A moment bootstrap for the Hubbard model on a chain with four-rings and four sites per cell at n = 1

Spin-½ electrons move on an infinite one-dimensional lattice with sites A, B, C and D in each cell. Each cell's bonds, with the far end's cell offset in brackets, are of three types:
  α: A–D, B–C
  β: C–D
  γ: C–D(1), D–C(1)
Coordination numbers are 1 for A and B, and 4 for C and D.

  H = −Σ_bonds t T_ij + Σ_sites (U/2) q_i²,

with T_ij = Σ_σ (c†_iσ c_jσ + h.c.) and q_i = n_i − 1. Here t = 1 and U = 4. There is n = 1 electron per site, and e is the ground-state energy per site. Which families of operators raise the lower bound on e most?

Bounds on e are rounded outwards (lower ones down, upper ones up). Gaps and percentages come from the rounded bounds.

For any operators O_a, the matrix ⟨O_a† O_b⟩ is positive semidefinite. The expectation values (moments) of a ground state averaged over the symmetries of H, particle–hole included, obey this. So the least energy of all symmetric moments that do, and that have the given density, is a lower bound, which a sum of squares certifies. Sites are named by position, so B1 is site B of cell 1. The equations of motion
  [c↑(A0), H] = 4(n↓(A0) − ½) c↑(A0) − c↑(D0),
  [c↑(C1), H] = −[c↑(D0) + c↑(B1) + c↑(D1) + c↑(D2)] + 4(n↓(C1) − ½) c↑(C1)
suggest which O to try.

Positive density matrices on single bonds, kept throughout, give e ≥ −1.69259. At that optimum the amplitudes g = ⟨c†_i↑ c_j↑⟩ around site C have Σg² = 4 × 0.4643² ≈ 0.862, above Pauli's limit ⟨n↑⟩(1 − ⟨n↑⟩) = 0.500 × 0.500 ≈ 0.250. Operators are taken from windows: those of radius 0 to 3, counted in bonds, around the sites C0 D1 hold 2, 8, 16 and 24 sites. Taking as O every c_i and c†_i in the largest window gives −1.03005. That optimum has Σg² = 0.268² + 0.173² + 2 × 0.238² ≈ 0.215. The site is empty, spin up, spin down or doubly occupied with probabilities 0.039, 0.461, 0.461 and 0.039, for which Cauchy–Schwarz allows 0.461(√0.039 + √0.039)² ≈ 0.072, so no state has these moments. Adding b_iσ = (2n_i,−σ − 1)c_iσ gives −0.71896. With windows of radius 0, 1, 2 and 3 this bound is −1.69259, −0.76529, −0.72224 and −0.71896.

Upper bounds come from trial states. Uncorrelated sites, filled at random so as to minimize just the on-site terms, have energy 0. A Hartree–Fock state (local spins up to 0.44, hardly any net spin) gives e ≤ −0.53243. Matrix-product states of bond dimension 16, 40 and 100 give e ≤ −0.59524, −0.61428 and −0.61927. A gap is the distance from a lower bound to −0.61927, relative to the energy 0.61927 gained over the uncorrelated sites.

Each round now tries every remaining family and keeps the best. One-site operators fill the window of radius 2, and the others that of radius 1, which has 8 bonds. Here a pair i, j is a bond; a triple i, j, k is any three connected sites; l is two bonds from i; S is the spin. Adjoints and all spin components are included. The 4-site ρ is the density matrix of the sites A0 C0 D0 C1. A ground state also has ⟨[H, O]⟩ = 0, which is tried for number-conserving O of low degree whose equation needs no new moments. Trials above a size limit were skipped. Each entry is the rise of the rounded lower bound, in percent of the distance 0.09969 from −0.71896 to the upper bound, and 0 stands for anything under 0.05.
family | new moments at first | round 1 | round 2 | round 3 | round 4 | round 5 | round 6
{n_i, n_i², S_i, c†_i c_j} | 139 | 0 | 0 | 0 | 0.2 | 0.2 | 0.2
{c_i c_i, c_i c_j} | 48 | 0 | 0 | 0 | 0 | 0.9 | 0.1
q_i c_j | 98 | 10.8 | 0.8 | 0.8 | 0.9 | 2.9 | kept
S_i c_j | 114 | 55.7 | kept | kept | kept | kept | kept
c†_i c_j c_j | 95 | 4.4 | 1.0 | 0.9 | 1.1 | kept | kept
S_i S_j | 32 | 0 | 0 | 0 | 0 | 0 | 0
{c†_i b_j, b†_i b_j} | 179 | 0 | 0 | 0 | 0 | 0 | 0
c†_i c_j c_k | 1026 | 12.5 | 6.8 | not tried | not tried | not tried | not tried
c_i c_l | 67 | 0 | 0 | 0 | 0 | 0 | 0
S_i c_l | 282 | 20.5 | 7.3 | kept | kept | kept | kept
4-site ρ | 456 | 5.0 | 4.6 | 0.4 | 0.8 | 1.8 | 1.3
⟨[H, O]⟩ = 0 | 0 | 1.0 | 0.9 | 1.2 | kept | kept | kept
Once c†_i c_j c_j is in, the gain from q_i c_j grows from 0.9% to 2.9%. Once c†_i c_j c_j is in, the gain from 4-site ρ grows from 0.8% to 1.8%. Most of what q_i c_j offered in round 1 is also supplied by S_i c_j.

In the ladder each row adds to those above it. The last columns are some uncertified means at one optimum. Sums and limits use their unrounded values.
added | moments | largest matrix | seconds for this solve alone | lower bound | gap | q_i² on A and B | T_ij on α | T_ij on β | T_ij on γ | S_i·S_j on γ | Σg² | its Cauchy–Schwarz limit
bonds only | 20 | 4 | <0.1 | −1.69259 | 173% | 0.314 | 1.857 | 1.857 | 1.857 | −0.514 | 0.862 | 0.216
c_i | 38 | 24 | <0.1 | −1.03005 | 66% | 0.078 | 1.073 | 0.693 | 0.953 | −0.644 | 0.215 | 0.072
b_i | 78 | 48 | <0.1 | −0.71896 | 16% | 0.102 | 1.096 | 0.618 | 0.689 | −0.337 | 0.158 | 0.175
S_i c_j | 192 | 64 | <0.1 | −0.66342 | 7.1% | 0.125 | 1.109 | 0.619 | 0.660 | −0.149 | 0.155 | 0.188
S_i c_l | 517 | 88 | 0.3 | −0.65612 | 6.0% | 0.129 | 1.117 | 0.609 | 0.657 | −0.111 | 0.155 | 0.190
⟨[H, O]⟩ = 0 | 517 | 88 | 0.3 | −0.65493 | 5.8% | 0.127 | 1.130 | 0.580 | 0.634 | −0.110 | 0.151 | 0.185
c†_i c_j c_j | 679 | 104 | 0.5 | −0.65384 | 5.6% | 0.129 | 1.134 | 0.577 | 0.632 | −0.111 | 0.151 | 0.185
q_i c_j | 857 | 120 | 0.8 | −0.65099 | 5.1% | 0.128 | 1.134 | 0.587 | 0.639 | −0.108 | 0.153 | 0.190
4-site ρ | 1232 | 120 | 2 | −0.64967 | 4.9% | 0.129 | 1.138 | 0.581 | 0.639 | −0.108 | 0.153 | 0.190
A spin with four neighbours has Σ_j S_i·S_j ≥ −1.5. In the row 'b_i', site C holds a spin with probability 0.774, which allows −1.161, yet the sum is −1.563. The later rows respect this to 0.01 at that site.

From the bound −0.64967 after round 6, leaving out c_i costs 0.05254; b_i costs 0.02992; S_i c_j costs 0.02111; ⟨[H, O]⟩ = 0 costs 0.00302; c†_i c_j c_j costs 0.00281; S_i c_l costs 0.00277; q_i c_j costs 0.00236; 4-site ρ costs 0.00132.

The gap 0.03040 of the best bound splits among the terms of H by the difference of their uncertified means:
term | coefficient per site | mean in the bound | in the best trial state | part of the gap
q_i² on A and B | 1 | 0.1293 | 0.1464 | 0.017
q_i² on C and D | 1 | 0.2545 | 0.2549 | 0.0004
T_ij on α bonds | −0.5 | 1.1377 | 1.2066 | −0.034
T_ij on β bonds | −0.25 | 0.5809 | 0.5361 | 0.011
T_ij on γ bonds | −0.5 | 0.6389 | 0.5666 | 0.036

Result: −0.64967 ≤ e ≤ −0.61927, a gap of 4.9%. The best mean-field energy found, −0.53243, is too high by 0.08684 to 0.11724.